Thermal correlation of the spin-½ Heisenberg antiferromagnet on the medial martini lattice at T = 12

The infinite medial martini lattice has sites A to F in each cell (x,y). The bonds are A–B, A–C, A–E(1,−1), A–F(0,−1), B–C, B–D, B–E, C–D, C–F, D–E, D–F, E–F(−1,0) and their translates, where a bare letter means cell 0. Each site has Pauli matrices σ = (X, Y, Z), and H is the sum of σᵢ·σⱼ over bonds. Bound ⟨Z₁Z₂⟩, where spin 1 is on A and spin 2 is on B, in any equilibrium state at temperature T = 12 that has all of H's symmetries.

Bounds are rounded outwards (lower ones down, upper ones up), unless marked "about". Gaps come from the printed numbers.

In equilibrium no local operator a can lower the free energy, which gives the energy–entropy balance ⟨a†[H,a]⟩/T ≥ ⟨a†a⟩ ln(⟨a†a⟩/⟨aa†⟩). The right side is convex, and so at least its tangent (1 + t)⟨a†a⟩ − c⟨aa†⟩ whenever c ≥ eᵗ.

Number the nearby sites 3 = C, 4 = E(1,−1), 5 = F(0,−1), 6 = D, 7 = E. Then [H, Z₁] = −2iY₁X₂ + 2iX₁Y₂ − 2iY₁X₃ + 2iX₁Y₃ − 2iY₁X₄ + 2iX₁Y₄ − 2iY₁X₅ + 2iX₁Y₅, and so on. Symmetry, with complex conjugation, reduces the averages needed below to m₁ = ⟨Z₁Z₂⟩, m₂ = ⟨Z₂Z₃⟩, m₃ = ⟨Z₁Z₆⟩, m₄ = ⟨Z₁Z₇⟩, m₅ = ⟨Z₁Z₄⟩, m₆ = ⟨Z₂Z₄⟩ and m₇ = ⟨Z₂Z₅⟩. Each inequality is scaled to whole numbers.

For a lower bound:
a = X₂ − X₁ − iY₁Z₂ + iZ₁Y₂ has ⟨a†a⟩ = 4 − 12m₁, ⟨aa†⟩ = 4 + 4m₁ and ⟨a†[H,a]⟩ = 16 − 60m₁ − 12m₂ + 12m₃ + 12m₄ − 24m₅ + 12m₆ + 12m₇, and with t = 1, c = 11/4 gives 13 + 90m₁ − 3m₂ + 3m₃ + 3m₄ − 6m₅ + 3m₆ + 3m₇ ≥ 0.
The positive operator (1 − X₁X₇)(1 − Y₁Y₇) gives 1 − 3m₄ ≥ 0.
The positive operator (1 − X₁X₆)(1 − Y₁Y₆) gives 1 − 3m₃ ≥ 0.
The positive operator (1 − X₂X₅)(1 + X₁X₅) gives 1 − m₁ + m₅ − m₇ ≥ 0.
The positive operator (1 − X₂X₄)(1 + X₁X₄) gives 1 − m₁ + m₅ − m₆ ≥ 0.
Added with weights 1, 1, 1, 3, 3, these make 21 + 84m₁ − 3m₂ ≥ 0. As no m exceeds 1 in size, m₁ ≥ −2/7.

For an upper bound:
a = X₂ − X₁ + iY₁Z₂ − iZ₁Y₂ has ⟨a†a⟩ = 4 + 4m₁, ⟨aa†⟩ = 4 − 12m₁ and ⟨a†[H,a]⟩ = −16 − 44m₁ − 28m₂ − 4m₃ − 4m₄ − 24m₅ − 4m₆ − 4m₇, and with t = 1/2, c = 5/3 gives −2 − 89m₁ − 7m₂ − m₃ − m₄ − 6m₅ − m₆ − m₇ ≥ 0.
The positive operator (1 + X₂X₃)(1 − X₁X₃) gives 1 − 2m₁ + m₂ ≥ 0.
Added with weights 1, 4, these make 2 − 97m₁ − 3m₂ − m₃ − m₄ − 6m₅ − m₆ − m₇ ≥ 0. As no m exceeds 1 in size, m₁ ≤ 15/97, about 0.155.

Imposing this for every a on k connected sites, at 12 equally spaced t up to ±0.6875, with stationarity and positive density matrices on k + 1 sites, is a semidefinite program. Gaps are relative to the size of a 14-site cluster's uncertified −0.081.
k | shapes of k sites | unknown averages | m₁ ≥ | m₁ ≤ | gap | time
1 | 2 | 3 | −1.000 | 0.334 | 1647% | 0.1 s
2 | 3 | 7 | −0.186 | −0.040 | 180% | 0.3 s
3 | 7 | 60 | −0.118 | −0.057 | 75% | 2 s

At k = 3, the range is [−0.623, 0.334] without the balance inequalities, [−0.228, −0.055] with only the negative t, [−0.118, −0.050] with only the positive t, and [−0.119, −0.055] with four t up to ±0.5625. Leaving out stationarity changes neither end by as much as 0.001. At other temperatures, with the t spaced to suit, it is [−0.023, −0.019] at T = 48, [−0.050, −0.035] at T = 24, [−0.275, −0.070] at T = 6 and [−0.442, −0.050] at T = 3.